A donor in a square quantum well in a strong magnetic field

A unit charge sits at the origin, and the electron is kept to −0.125 < z < 0.375 by hard walls, with no image forces. In effective atomic units the nonrelativistic electron has H = ½(p + A)² − 100 − 1/r, with A = 100(−y, x, 0), so B = 200, and the lowest Landau level is at 0. In the 3D continuum, enclose E, the lowest level with L_z = 0.

Bounds, including those on constants and percentages, are rounded outwards (lower ones down, upper ones up), as are the least and greatest depths. Gaps and percentages come from the printed numbers.

Binding is measured from the empty well's lowest level, 2π² ≈ 19.7392.

The Landau level n costs 200n. Let Vₙ(z) be the attraction's element between levels 0 and n. A unit charge at the origin has V₀ = 10·g, with ζ = 10·|z| and g = √π exp(ζ²) erfc ζ. That peaks at √(100π) ≤ 17.8, where (Vₙ/V₀)² = 1/4, 9/64 and 25/256 for n = 1, 2, 3, and falls as 1/|z| − 0.005/|z|³. On n ≥ 1, a computed matrix norm gives 1/r ≤ 1.61n√B, so the attraction and E use at most 1.61/√200 + 19.740/200 ≤ 0.22 of those levels' cost. Completing the square on them puts E between the lowest levels of the 1D wells V₀ and
  W = V₀ + Y/0.78,  Y = Σ Vₙχₙ over all n ≥ 1.
Freezing z gives χₙ = Vₙ/(200n), and Schur's test allows the smoothed χₙ = (200n + ½p_z²)⁻¹Vₙ, taken on the whole line. The table's Y is summed from unrounded Vₙ.
z | axial attraction | V₀ | V₁ | V₂ | frozen Y | smoothed Y
0 | ∞ | 17.7 | 8.86 | 6.6 | 0.69 | 0.35
0.025 | 40.0 | 13.7 | 5.18 | 3.2 | 0.18 | 0.14
0.05 | 20.0 | 10.9 | 3.18 | 1.7 | 0.060 | 0.064
0.1 | 10.0 | 7.58 | 1.37 | 0.50 | 0.010 | 0.014
0.2 | 5.00 | 4.53 | 0.370 | 0.072 | 7.0e-4 | 0.0011

The nodes of u″ = −q²u, q² = 2(depth + ε), count the levels below ε. Take ε = 11.08 with the frozen W's greatest depth in each step, and ε = 12.6 with V₀'s least. Start from u(−0.125) = 0, and carry q and u′/u unrounded.
z | greatest | q | final u′/u | least | q | final u′/u
−0.125 to −0.05 | 11.1 | 6.66 | 12.2 | 6.51 | 6.18 | 12.4
−0.05 to −0.03 | 13.3 | 6.98 | 9.01 | 10.9 | 6.86 | 9.14
−0.03 to −0.01 | 16.4 | 7.41 | 6.69 | 13 | 7.16 | 6.85
−0.01 to 0.01 | 18.7 | 7.72 | 4.84 | 15.8 | 7.54 | 5.01
0.01 to 0.02 | 16.4 | 7.41 | 4.09 | 14.3 | 7.33 | 4.26
0.02 to 0.04 | 14.7 | 7.18 | 2.82 | 11.8 | 6.99 | 3.02
0.04 to 0.05 | 12.1 | 6.81 | 2.29 | 10.9 | 6.86 | 2.47
0.05 to 0.07 | 11.1 | 6.66 | 1.33 | 9.31 | 6.62 | 1.52
0.07 to 0.09 | 9.38 | 6.40 | 0.498 | 8.07 | 6.43 | 0.665
0.09 to 0.11 | 8.12 | 6.20 | −0.271 | 7.1 | 6.28 | −0.125
0.11 to 0.13 | 7.14 | 6.04 | −1.01 | 6.32 | 6.15 | −0.888
0.13 to 0.16 | 6.35 | 5.90 | −2.13 | 5.42 | 6.00 | −2.04
0.16 to 0.2 | 5.44 | 5.75 | −3.81 | 4.51 | 5.85 | −3.74
0.2 to 0.24 | 4.54 | 5.59 | −6.01 | 3.86 | 5.74 | −5.99
0.24 to 0.375 | 3.88 | 5.47 | −80500 | 2.58 | 5.51 | 10300 (after a node)
With 0 and 1 nodes, 11.08 ≤ E ≤ 12.6.

With fine steps, and χ₁ to χ_N smoothed and used in the trial f(z)(|0⟩ + Σχₙ|n⟩):
N | lower | upper | gap/binding | seconds
0 | 11.797 | 11.880 | 1.1% | 0.1
1 | 11.811 | 11.849 | 0.48% | 0.1
3 | 11.815 | 11.840 | 0.32% | 0.1
10 | 11.817 | 11.837 | 0.25% | 0.1
40 | 11.817 | 11.836 | 0.24% | 0.1
Relative gaps use the electron's binding energy at the best upper bound, 7.9032. The adiabatic approximation, which keeps V₀ alone, has its level between 11.879 and 11.880. So the fine steps account for a gap of at most 0.013%, and that approximation misses between 0.54% and 0.80% of the binding.

The adiabatic state has ⟨V₀⟩ ≈ 8.07, ⟨z⟩ ≈ 0.11 and √⟨z²⟩ ≈ 0.146 (uncertified), and rms distance from the axis √(2/200) ≈ 0.100.

Varying L_z:
L_z | lower | upper
0 | 11.817 | 11.836
−1 | 13.8713 | 13.8753
−2 | 14.7769 | 14.7787
−3 | 15.3364 | 15.3376
−4 | 15.73171 | 15.73244
−5 | 16.03214 | 16.03268